Stark shift of singlet GeF₂ at 20 kV/cm

Treat singlet GeF₂ as a rigid rotor with principal axes a, b and c, ignoring nuclear spin. Its calculated dipole (B3LYP/def2-TZVPPD) is 2.68 D along the b axis. With no angular momentum about the field, a state is a function of the field's direction n = (x, y, z) in the frame (a, b, c). In GHz, with its rounded rotational constants, a coupling of 0.5034 per D·kV/cm and L = −i n×∇ on the unit sphere,

H = 15 L_x² + 7.61 L_y² + 5.05 L_z² − 27y.

Bound its lowest eigenvalue E, and how well 20 kV/cm orients the dipole. All claims are about this model, not about experiment.

Bounds, including derived ones and any figure marked "at least", are rounded outwards (lower ones down, upper ones up). Gaps and percentages come from the printed bounds.

The field term alone gives E ≥ −27. To use the kinetic energy, take Barta's bound E ≥ min Hψ/ψ with ψ = exp(k·n). The linear part of this local energy is (20.05k_y − 27)y, when k_x = k_z = 0, and the rest is −15(n×k)_x² − 7.61(n×k)_y² − 5.05(n×k)_z². Cancelling the linear part, with k ≈ (0, 1.35, 0), proves E ≥ −27.3, worse than before. The better choice k = (0, 0.8, 0) has

Hψ/ψ ≈ −10.96y − 3.232x² − 9.6z².

Add 9.61(x² + y² + z² − 1), which is zero, and complete the squares:

6.378x² + 9.61(y − 0.5702)² + 0.01z² − 12.735.

Done in exact fractions, this gives E ≥ −12.74.

From above, k = (0, 1.04, 0) has |⟨n⟩| = coth 2|k| − 1/(2|k|) = 0.55094, with |k| = 1.0400, and energy (0.55094/1.0400)(10.025·1.04² − 27·1.04). Hence E ≤ −9.13.

For a convergent ladder, keep the spherical harmonics up to J, and within the rest replace the field term by its minimum, −27. That lowers H and leaves only shell J + 1 coupled; higher shells lie above 5.05(J + 2)(J + 3) − 27. At J = 0 the coupled levels solve E = −27²/[3(−6.95 − E)], the rest of shell 1 lies at −14.34 and −4.39, and the bound is the least of all these.

J | lower | Ritz (upper) | gap/|E| | time
0 | −20 | 0 | 216% | 4 ms
1 | −10.0 | −8.5 | 16% | 5 ms
2 | −9.281 | −9.246 | 0.38% | 5 ms
3 | −9.27088 | −9.27048 | 0.0043% | 6 ms
4 | −9.2708003 | −9.2707979 | 2.6×10⁻⁵% | 6 ms
5 | −9.2708000 | −9.2707999 | 1.1×10⁻⁶% | 9 ms

So the exponentials miss E by 37% from below and 1.5% from above, and the ladder passes them at J = 1 and J = 2. Second-order perturbation theory, −(27²/20.05)/3 = −12.12, is too low by at least 2.8. Harmonic libration about the field, with quanta 16.51 and 28.46, gives half their sum less 27, or −4.515, too high by at least 4.7.

E is concave in the field, and its slope against the relative field is −27⟨cos⟩, for the angle between dipole and field. At 19.8 and 20.2 kV/cm it is at least −9.11959 and −9.42267, against at most −9.27079 midway. So (−9.11959 + 9.27079)/0.01 ≤ 27⟨cos⟩ ≤ (−9.27079 + 9.42267)/0.01, and for singlet GeF₂ ⟨cos⟩ lies in [0.5600, 0.5626]. The next eigenvalue of this H, 12.66 above E without a field, lies in [8.160961, 8.160962] by the last row's matrices, which is 17.4317 to 17.4318 above it.

Gaps and ratios use the printed bounds unless stated. Intermediate decimals and uncertified values are each rounded from full precision, but the libration estimate uses the printed ones. The comparisons with E use the table's best bounds, which are tighter than the worked exponentials'.